Moment hierarchy for the spin-1/2 anisotropic XY model on a modulated simple cubic lattice, J = (0.3, 0.8, 1), η = 0.25

Spins 1/2 with Pauli matrices X, Y, Z sit on an infinite simple cubic lattice with a periodic pattern of couplings. Its 3D cell has two sites (A1, A2), and A1(1,0,0) is A1 shifted by (1,0,0) cells. Each cell's six bonds form three symmetry classes:
class 1, J₁ = 0.3: A1–A1(1,0,0), A2–A2(0,1,0) (making chains)
class 2, J₂ = 0.8: A1–A1(0,1,0), A2–A2(1,0,0) (making chains)
class 3, J₃ = 1: A1–A2, A1–A2(0,0,1) (making chains)
H = Σ J (XᵢXⱼ + η YᵢYⱼ) counts each bond once, with η = 0.25. Bound the ground-state energy per site, e.

Bounds and proved ranges are rounded outwards (lower ends down, upper ends up). Gaps and percentages come from the printed numbers.

Let x₁, x₂, x₃ be the means of ⟨XX⟩ over each class and y₁, y₂, y₃ those of ⟨YY⟩ over each class. Then e = 0.3 x₁ + 0.8 x₂ + x₃ + 0.075 y₁ + 0.2 y₂ + 0.25 y₃. Squares give a first bound. Products are symmetrized, so that anticommuting strings cancel, and a string outside H is bounded by ±1.
Call A1 site 0 and A1(1,0,0), A1(−1,0,0), A1(0,1,0), A1(0,−1,0), A2, A2(0,0,1) sites 1 to 6, with T₁ = X₀X₁+X₀X₂, T₂ = X₀X₃+X₀X₄, T₃ = X₀X₅+X₀X₆, T₄ = Y₀Y₁+Y₀Y₂, T₅ = Y₀Y₃+Y₀Y₄ and T₆ = Y₀Y₅+Y₀Y₆. For V = 4.26 + 0.28 T₁ + 0.78 T₂ + T₃ + 0.07 T₄ + 0.2 T₅ + 0.24 T₆,
  0 ≤ V² = 18.1476 + 2.3856 T₁ + 6.6456 T₂ + 8.52 T₃ + 0.5964 T₄ + 1.704 T₅ + 2.0448 T₆ + 0.0784 T₁² + 0.4368 T₁T₂ + 0.56 T₁T₃ + 0.0392 T₁T₄ + 0.112 T₁T₅ + 0.1344 T₁T₆ + 0.6084 T₂² + 1.56 T₂T₃ + 0.1092 T₂T₄ + 0.312 T₂T₅ + 0.3744 T₂T₆ + T₃² + 0.14 T₃T₄ + 0.4 T₃T₅ + 0.48 T₃T₆ + 0.0049 T₄² + 0.028 T₄T₅ + 0.0336 T₄T₆ + 0.04 T₅² + 0.096 T₅T₆ + 0.0576 T₆².
On average T₁ = 2x₁, T₂ = 2x₂, T₃ = 2x₃, T₄ = 2y₁, T₅ = 2y₂, T₆ = 2y₃, T₁² ≤ 4, T₁T₂ ≤ 4, T₁T₃ ≤ 4, T₁T₄ ≤ 2, T₁T₅ = 0, T₁T₆ = 0, T₂² ≤ 4, T₂T₃ ≤ 4, T₂T₄ = 0, T₂T₅ ≤ 2, T₂T₆ = 0, T₃² ≤ 4, T₃T₄ = 0, T₃T₅ = 0, T₃T₆ ≤ 2, T₄² ≤ 4, T₄T₅ ≤ 4, T₄T₆ ≤ 4, T₅² ≤ 4, T₅T₆ ≤ 4 and T₆² ≤ 4, so 4.7712 x₁ + 13.2912 x₂ + 17.04 x₃ + 1.1928 y₁ + 3.408 y₂ + 4.0896 y₃ ≥ −37.8248.
Multiplying by 0.05869 gives e ≥ −2.21994 + R, with the remainder R = 0.01998 x₁ + 0.01994 x₂ − 0.00008 x₃ + 0.005 y₁ − 0.00002 y₂ + 0.00999 y₃ (rounded away from zero). Since x₁ ≥ −1, x₂ ≥ −1, x₃ ≤ 1, y₁ ≥ −1, y₂ ≤ 1 and y₃ ≥ −1, R ≥ −0.05501. So e ≥ −2.2750.

Any state bounds e from above. These repeat a unit along the given cell vectors, perhaps with commuting or disjoint gates on top, so that interval arithmetic can evaluate them on the infinite lattice.
optimized unit | repeated by | e ≤
four unentangled spins | (1,1,0) (1,−1,0) (0,0,1) | −2.1 + 10⁻⁶
four spins with 12 commuting gates exp(−iθSᶻSᶻ), one a bond, in local axes | (1,1,0) (1,−1,0) (0,0,1) | −2.1081
one 16-site cluster | (2,0,0) (0,2,1) (0,2,−1) | −2.1053
one 16-site cluster joined by one 4-site and four 3-site gates | (2,0,0) (0,2,1) (0,2,−1) | −2.1076

The matrix ⟨P†Q⟩ over any list of operators is positive semidefinite in every state. A ground state averaged over symmetries keeps its energy, so entries can be equated under translations and 16 point operations, and many vanish or coincide by spin symmetries and time reversal. Optimizing over the remaining entries, or moments, is a semidefinite program, whose dual certificate is verified in interval arithmetic. The list is centred on A1, with 1 included, and reach is the sum of an operator's sites' distances from the centre, in bonds. For example, with A1, A1(1,0,0), A1(0,1,0), A2 as sites 0 to 3, the matrix's real part includes
P \ Q | X₀ | X₁ | X₂ | iZ₀Y₂ | iZ₀Y₃
X₀ | 1 | x₁ | x₂ | y₂ | y₃
X₁ | x₁ | 1 | ⟨X₁X₂⟩ | 0 | 0
X₂ | x₂ | ⟨X₁X₂⟩ | 1 | −⟨Z₀Z₂⟩ | 0
iZ₀Y₂ | y₂ | 0 | −⟨Z₀Z₂⟩ | 1 | ⟨Y₂Y₃⟩
iZ₀Y₃ | y₃ | 0 | 0 | ⟨Y₂Y₃⟩ | 1

rung | operators added (how many) | moments | e ≥ | relative gap to −2.1081 | seconds
1 | X, Y, Z to reach 1 (21); H's own bond strings to reach 1 (12) | 24 | −2.1647 | 2.7% | <0.1
2 | X, Y, Z to reach 2 (75) | 87 | −2.1647 | 2.7% | <0.1
3 | other Pauli strings on bonds to reach 1 (42) | 87 | −2.1102 | 0.10% | 0.1
4 | products of spins two steps apart to reach 2 (297) | 1143 | −2.1093 | 0.057% | 2
5 | three-spin products to reach 2 (405) | 1143 | −2.1084 | 0.014% | 2
6 | H's own bond strings to reach 3 (72); other Pauli strings on bonds to reach 3 (252) | 3924 | −2.1083 | 0.0095% | 29
Three-spin products live on connected triples.

Starting from rung 5's −2.1084, each group of operators is either dropped or extended by one shell, and the extensions' gains were used to choose rung 6:
operators | e ≥ if dropped | next reach (how many) | moments | e ≥ if extended
X, Y, Z | −2.1084 | not run | – | –
H's own bond strings | −2.1084 | 3 (72) | 1933 | −2.1083
other Pauli strings on bonds | −2.1086 | 3 (252) | 3082 | −2.1083
products of spins two steps apart | −2.1094 | not run | – | –
three-spin products | −2.1093 | not run | – | –

Rung 6 raises the −2.2750 worked out above to −2.1083, with a separate certificate that isn't printed. So −2.1083 ≤ e ≤ −2.1081. Diagonalizing 16 sites with periods (2,−2,0) (1,1,1) (1,1,−1) gives an uncertified −2.1083. Minimizing and maximizing a mean under rung 5 and e ≤ −2.1081 bounds it too.
symmetry-averaged mean | rung 6, uncertified | best trial state | proved range
x₁ | −0.995 | −0.995 | −0.997 to −0.992
x₂ | −0.996 | −0.996 | −0.998 to −0.993
x₃ | −0.997 | −0.997 | not run
y₁ | −0.010 | −0.010 | not run
y₂ | −0.030 | −0.029 | not run
y₃ | −0.040 | −0.039 | −0.050 to −0.031
XX on A1–A2(1,0,0) (2 steps) | 0.995 | not run | 0.992 to 0.997
XX on A1–A1(1,1,0) (2 steps) | 0.995 | not run | 0.992 to 0.997
XX on A1–A2(1,1,0) (3 steps) | −0.995 | not run | −0.998 to −0.990
XX on A1–A1(1,0,1) (3 steps) | −0.995 | not run | not run
XX on A1–A1(1,1,1) (4 steps) | 0.996 | not run | not run

At other values of η, rung 5 and a state with commuting gates, its repeating unit and angles chosen afresh for each row, give these bounds, beside some of the rung's uncertified means:
η | e ≥ | e ≤ | relative gap | y₁ | y₂ | y₃ | XX on A1–A2(1,0,0)
−0.35 | −2.1167 | −2.1159 | 0.038% | 0.02 | 0.04 | 0.06 | 0.99
−0.15 | −2.1030 | −2.1029 | 0.0048% | 0.01 | 0.02 | 0.02 | 1.00
0.05 | −2.1004 | −2.1003 | 0.0048% | −0.002 | −0.01 | −0.01 | 1.00
0.45 | −2.1280 | −2.1263 | 0.080% | −0.02 | −0.06 | −0.08 | 0.98
0.65 | −2.1613 | −2.1544 | 0.32% | −0.04 | −0.09 | −0.12 | 0.96
1.05 | −2.3784 | −2.3256 | 2.3% | −0.74 | −0.77 | −0.79 | 0.22